Free energy of the two-species Widom–Rowlinson gas on the square–octagon lattice

The infinite square–octagon lattice has sites A, B, C and D in each cell (x,y). The bonds are A–B, A–C, A–D(0,−1), B–C(−1,0), B–D, C–D and their translates, where a bare letter means cell 0. Each site is empty (0, with n = 0) or holds a particle a or b (n = 1). cᵢⱼ is 1 for two particles of different species and otherwise 0. The Boltzmann weight has a factor (1 − cᵢⱼ) for each bond and (2/3)^nᵢ for each site. Z sums these weights on a box of N sites with free boundaries. Bound p = lim (ln Z)/N, which is −βf per site.

Bounds are rounded outwards (lower ones down, upper ones up). Gaps and percentages come from the printed numbers.

Give the states 0, a, b independent probabilities (3/5, 2/5, 0) on every site, which breaks no exclusion. By Gibbs–Bogoliubov, p is at least any state's entropy plus its mean log weight, here 0.6730 + (2/5) ln(2/3), so p ≥ 0.5108.

Order the sites by y, then x, then letter, and write the weight as a product of one factor W per site, which depends on that site and on a few earlier ones, its shield. Summing over the last site turns its W into a number R(shield), and so on backwards, so each site multiplies Z by between min R and max R. Moving a positive factor from some sites in one W to their translates in another leaves p unchanged, and can make R more even. Each site is numbered 0, and its shield 1, 2, … is the first k of its list, but always includes those before the semicolon, with which it interacts.
A: D(0,−1); C(−1,0), D(1,−1), D(−1,0), D(2,−1), D(3,−1), D(−2,0)
B: A, C(−1,0); D(1,−1), D(−1,0), D(2,−1), D(−2,0), D(3,−1)
C: A; B, D(1,−1), D(2,−1), D(−1,0), D(3,−1), D(−2,0)
D: C, B; D(−1,0), D(−2,0), D(1,−1), D(2,−1), D(−3,0)
Shield states are listed up to permuting the species. States that break an exclusion within the shield cannot occur, and are left out.

With nothing moved, only the sites that interact with site 0 matter.
A: W = (1 − c₀₁) · (2/3)^n₀, so R(0) = 1 + 2×2/3 = 7/3, R(a) = 1 + 2/3 = 5/3.
B: W = (1 − c₀₁)(1 − c₀₂) · (2/3)^n₀, so R(00) = 1 + 2×2/3 = 7/3, R(0a) = R(a0) = R(aa) = 1 + 2/3 = 5/3, R(ab) = 1.
C: W = (1 − c₀₁) · (2/3)^n₀, so R(0) = 1 + 2×2/3 = 7/3, R(a) = 1 + 2/3 = 5/3.
D: W = (1 − c₀₁)(1 − c₀₂) · (2/3)^n₀, so R(00) = 1 + 2×2/3 = 7/3, R(0a) = R(a0) = R(aa) = 1 + 2/3 = 5/3, R(ab) = 1.
Hence 5/3 × 1 × 5/3 × 1 ≤ e^(4p) ≤ 7/3 × 7/3 × 7/3 × 7/3, and 0.255 ≤ p ≤ 0.848.

At k = 1, move factors from 1 of A to 0 of D; 2 of B to 0 of C; 1 of C to 0 of A and 2 of D to 0 of B.
A: W = (1 − c₀₁) · (2/3)^n₀ · (4/3)^(−n₀ + n₁), and R = 1 + 2×1/2 = 2 always.
B: W = (1 − c₀₁)(1 − c₀₂) · (2/3)^(2n₀ − n₂), so R(00) = 1 + 2×4/9 = 17/9, R(0a) = R(aa) = 3/2 + 2/3 = 13/6, R(a0) = 1 + 4/9 = 13/9, R(ab) = 3/2.
C: W = (1 − c₀₁) · (2/3)^(2n₀) · (4/3)^n₁, so R(0) = 1 + 2×4/9 = 17/9, R(a) = 4/3 + 16/27 = 52/27.
D: W = (1 − c₀₁)(1 − c₀₂) · (2/3)^(n₀ − n₂) · (3/4)^n₀, so R(00) = 1 + 2×1/2 = 2, R(0a) = R(aa) = 3/2 + 3/4 = 9/4, R(a0) = R(ab) = 1 + 1/2 = 3/2.
Hence 2 × 13/9 × 17/9 × 3/2 ≤ e^(4p) ≤ 2 × 13/6 × 52/27 × 9/4, and 0.525 ≤ p ≤ 0.734.

At k = 2, move factors from 1 of A to 0 of D; 2 of B to 0 of C; 1 of C to 0 of A; 2 of D to 0 of B; 1 of D to 0 of C; 1,2 of D to 0,2 of C and 1,2 of B to 0,2 of A.
A: W = (1 − c₀₁) · (2/3)^n₀ · (4/3)^n₁ · (4/5)^n₀ · (7/8)^c₀₂, so R(00) = 1 + 2×8/15 = 31/15, R(0a) = 1 + 8/15 + 7/15 = 2, R(a0) = R(aa) = 4/3 + 32/45 = 92/45, R(ab) = 4/3 + 28/45 = 88/45.
B: W = (1 − c₀₁)(1 − c₀₂) · (2/3)^n₀ · (4/3)^(−n₀ + n₂) · (8/7)^c₁₂, so R(00) = R(0a) = R(aa) = 1 + 2×1/2 = 2, R(a0) = 1 + 1/2 = 3/2, R(ab) = 32/21.
C: With the exclusion already obeyed on 1–2, W = (1 − c₀₁) · (2/3)^(c₀₂ + n₀) · (3/4)^(2n₀ − n₀n₂) · (5/4)^n₁, so R(00) = 1 + 2×3/8 = 7/4, R(0a) = 1 + 1/2 + 1/3 = 11/6, R(a0) = 5/4 + 15/32 = 55/32, R(aa) = 5/4 + 5/8 = 15/8.
D: W = (1 − c₀₁)(1 − c₀₂) · (2/3)^(−c₁₂ + n₀) · (3/4)^(n₀ − n₁ + n₁n₂ − n₂), and R = 1 + 2×1/2 = 2 always.
Hence 88/45 × 3/2 × 55/32 × 2 ≤ e^(4p) ≤ 31/15 × 2 × 15/8 × 2, and 0.577 ≤ p ≤ 0.686.

Next, arbitrary moved factors are optimized for each side separately, the lower one by a local search. The upper bound is then the Markov entropy decomposition, which replaces the entropy per site by that of a site given its shield. Gaps are relative to Δ ≈ 0.645, the midpoint of the best bounds.
k | shield states | p ≥ | p ≤ | gap/Δ | time
1 | 14 | 0.615 | 0.694 | 12% | 0.2 s
2 | 19 | 0.637 | 0.650 | 2.0% | 0.2 s
3 | 53 | 0.64435 | 0.64523 | 0.14% | 0.2 s
4 | 137 | 0.64457 | 0.64502 | 0.070% | 0.4 s
5 | 407 | 0.644763 | 0.644811 | 0.0074% | 1 s
6 | 1,217 | 0.644777 | 0.644797 | 0.0031% | 8 s
7 | 3,647 | 0.6447855 | 0.6447882 | 0.00042% | 24 s

The Bethe approximation, 0.6429, lies 0.29% of Δ below the best lower bound. At k = 5, the upper bound is 0.848 with nothing moved, 0.6932 with one-site factors, 0.644944 with pairs and 0.644811 with triples, as with all factors.

The local distribution that attains the k = 7 upper bound has, uncertified, ⟨nᵢ⟩ = 0.389, against 0.400 in the product state. With the weight (2/3)^(nᵢ) changed to w^(nᵢ), w = 400/603 gives p ≤ 0.6428519 and w = 67/100 gives p ≤ 0.6467284. As p is convex in ln w, with slope ⟨nᵢ⟩, chords to p ≥ 0.6447855 prove 0.3876 ≤ ⟨nᵢ⟩ ≤ 0.3896, averaged over sites. For the entropy s = p − ⟨nᵢ⟩ ln(2/3) that means 0.80194 ≤ s ≤ 0.80276, out of ln 3 = 1.099.